Two-sided Dirac bounds for an inner electron in a screened Th atom

In the continuum in three dimensions (ħ = c = 1, unit mass), the radial Dirac equations are G′ + κG/r = (1 + E − V)F and F′ − κF/r = (1 − E + V)G, with V = −0.657/(r(1 + 0.022r)²). This is a rounded one-electron model for Z = 90, with mc² taken as 511 keV. The less singular solution is taken at r = 0. Bound the lowest level above −1 for κ = −1 (1s1/2), κ = −2 (2p3/2) and κ = 1 (2p1/2). Errors are relative to the binding energy 1 − E.

Bounds are rounded outwards (lower ones down, upper ones up). Errors come from the printed numbers.

Eliminating F shows that Q = ∫[(G′ + κG/r)²/(1 + E − V) + (1 − E + V)G²] dr vanishes on an eigenfunction. Its denominator is positive for E > −1, as V ≤ 0. Completing the square with any guess y(r) for −F/G gives Q ≥ ∫(1 + y²)(L − E)G² dr, where L = V + (1 − y² + y′ − 2κy/r)/(1 + y²). So E ≥ inf L. Since Q falls as E rises, any G with Q < 0 at a trial energy under 1 puts a level below it (Talman's minimax). Averages are taken in G². From a simple start, and with coefficients from convex optimization, each step adds the term that does best and can be rounded and proved in interval arithmetic, with near ties going to the shorter formula. A few of the others, picked by rank, are compared with it, using unrounded and uncertified optima. The tables give L at a few radii, the lower bound's error, and the time to round and prove it. Errors are measured from the middle of a validated node count's interval.

Take κ = −1 (1s1/2). As V ≥ −0.657/r, E ≥ √(1 − 0.657²) ≥ 0.753 (13%).
1. With y = 0.375, L = V + (0.859375 + 0.75/r)/1.140625 ≥ 0.753, tightest at r = ∞.
2. Adding 1/(5 + r) removes 91% of the error. That gain would be 98% as large with e^(−0.2r) and 21% with r/√(0.04 + r²). With y = 0.3527 + 0.13/(5 + r), y′ + 2y/r = 0.7054/r + 0.13(10 + r)/(r(5 + r)²) and L ≥ 0.7786, tightest at r ≈ 1.0 and ∞.
3. Adding r e^(−0.2r) removes 96% of the error. That gain would be 96% as large with r/(25 + r²) and 32% with r/(0.5 + r). With y = 0.3506 + 0.1201/(5 + r) + 0.0039r e^(−0.2r), y′ + 2y/r = 0.7012/r + 0.1201(10 + r)/(r(5 + r)²) + 0.00078(15 − r)e^(−0.2r) and L ≥ 0.781008, tightest at r ≈ 2.1.
4. Adding r/√(4 + r²) removes 36% of the error. That gain would be 86% as large with e^(−0.2r) and 9.5% with r/(0.25 + r²). With y = 0.3523 + 0.1116/(5 + r) + 0.0045r e^(−0.2r) − 0.00171r/√(4 + r²), y′ + 2y/r = 0.7046/r + 0.1116(10 + r)/(r(5 + r)²) + 0.0009(15 − r)e^(−0.2r) − 0.00342(6 + r²)/(4 + r²)^(3/2) and L ≥ 0.781043, tightest at r ≈ 0.57 and 2.7.
A node count gives 0.78110444 < E < 0.78110445.
step | L(0.2) | L(0.76) | L(1.7) | L(3.1) | L(6) | error | time
1 | 0.785 | 0.782 | 0.781 | 0.780 | 0.778 | 13% | 20 ms
2 | 0.7953 | 0.7790 | 0.7796 | 0.7825 | 0.7863 | 1.1% | 0.1 s
3 | 0.781048 | 0.781053 | 0.781017 | 0.781107 | 0.78244 | 0.044% | 0.2 s
4 | 0.781128 | 0.781054 | 0.781080 | 0.781054 | 0.782088 | 0.028% | 0.4 s
G = r e^(−0.81r) has ⟨V⟩ ≈ −0.504911 and ⟨0.81²/(1.7891 − V)⟩ ≈ 0.293991, whose sum is below −0.2109, so E ≤ 0.7891 (3.7%). G = r^0.75 e^(−0.651r) has ⟨V⟩ ≈ −0.543067660 and ⟨(0.25/r + 0.651)²/(1.781107 − V)⟩ ≈ 0.324173866, whose sum is below −0.218893, so E ≤ 0.781107 (0.0012%). The Schrödinger equation gives about 0.8111, rest mass included, which these bounds exclude even without the node count.

Take κ = −2 (2p3/2). As V ≥ −0.657/r, E ≥ √(1 − (0.657/2)²) ≥ 0.9445 (72%).
1. With y = 0.17, L = V + (0.9711 + 0.68/r)/1.0289 ≥ 0.9438, tightest at r = ∞.
2. Adding 1/(20 + r) removes 98% of the error. That gain would be 99% as large with e^(−0.05r). With y = 0.1288 + 0.9/(20 + r), y′ + 4y/r = 0.5152/r + 0.9(80 + 3r)/(r(20 + r)²) and L ≥ 0.96734, tightest at r ≈ 6.2 and ∞.
3. Adding e^(−0.1r) removes 97% of the error. That gain would be 99% as large with r e^(−0.05r). With y = 0.122 + 1.334/(20 + r) − 0.01942e^(−0.1r), y′ + 4y/r = 0.488/r + 1.334(80 + 3r)/(r(20 + r)²) + 0.001942(r − 40)e^(−0.1r)/r and L ≥ 0.967748, tightest at r ≈ 3.8 and 11.
A node count gives 0.96775985 < E < 0.96775986.
step | L(2) | L(4.2) | L(7.1) | L(11) | L(20) | error | time
1 | 0.9729 | 0.9701 | 0.9677 | 0.9652 | 0.9610 | 74% | 20 ms
2 | 0.97073 | 0.96764 | 0.96737 | 0.96775 | 0.96843 | 1.3% | 0.1 s
3 | 0.967826 | 0.967749 | 0.967757 | 0.967750 | 0.967864 | 0.037% | 0.2 s
G = r² e^(−0.33r) has ⟨V⟩ ≈ −0.0852249 and ⟨0.33²/(1.96787 − V)⟩ ≈ 0.0530847, whose sum is below −0.03213, so E ≤ 0.96787 (0.34%). G = r^1.85 e^(−0.307r) has ⟨V⟩ ≈ −0.085883227 and ⟨(0.15/r + 0.307)²/(1.9677641 − V)⟩ ≈ 0.053647241, whose sum is below −0.0322359, so E ≤ 0.9677641 (0.013%).

Take κ = 1 (2p1/2).
1. With y = 0.01 − 0.93e^(−0.5r), y′ − 2y/r = −0.02/r + 0.465(4 + r)e^(−0.5r)/r and L ≥ 0.9469, tightest at r ≈ 1.4 and 6.1.
2. Adding 1/(1 + r) removes 56% of the error. That gain would be 95% as large with r e^(−r). With y = 0.15 − 0.27e^(−0.5r) − 1.21/(1 + r), y′ − 2y/r = −0.3/r + 0.135(4 + r)e^(−0.5r)/r + 1.21(2 + 3r)/(r(1 + r)²) and L ≥ 0.9546, tightest at r ≈ 1.9 and 7.2.
3. Adding r/(25 + r²) removes 90% of the error. That gain would be 95% as large with r/(10 + r). With y = 0.142 + 1.25e^(−0.5r) − 3.55/(1 + r) + 2.549r/(25 + r²), y′ − 2y/r = −0.284/r − 0.625(4 + r)e^(−0.5r)/r + 3.55(2 + 3r)/(r(1 + r)²) − 2.549(25 + 3r²)/(25 + r²)² and L ≥ 0.95996, tightest at r ≈ 4.8 and 14.
A node count gives 0.960549 < E < 0.960550.
step | L(1) | L(3.1) | L(5.8) | L(9.6) | L(20) | error | time
1 | 0.9649 | 0.9586 | 0.9472 | 0.9567 | 0.9830 | 35% | 90 ms
2 | 0.9901 | 0.9577 | 0.9555 | 0.9560 | 0.9608 | 15% | 0.2 s
3 | 0.96077 | 0.96032 | 0.96012 | 0.96048 | 0.96051 | 1.5% | 0.4 s
G = r² e^(−0.39r) has ⟨V⟩ ≈ −0.104211 and ⟨(3/r − 0.39)²/(1.9624 − V)⟩ ≈ 0.066513, whose sum is below −0.0376, so E ≤ 0.9624 (4.7%). G = r^1.43 e^(−0.296r) has ⟨V⟩ ≈ −0.1121227 and ⟨(2.43/r − 0.296)²/(1.96069 − V)⟩ ≈ 0.0728124, whose sum is below −0.03931, so E ≤ 0.96069 (0.36%).

Without the node counts, the best bounds above put E(−2) − E(−1) between 95.373 and 95.415 keV, and E(1) − E(−2) between −3.99 and −3.60 keV, which fixes the sign of this spin–orbit splitting.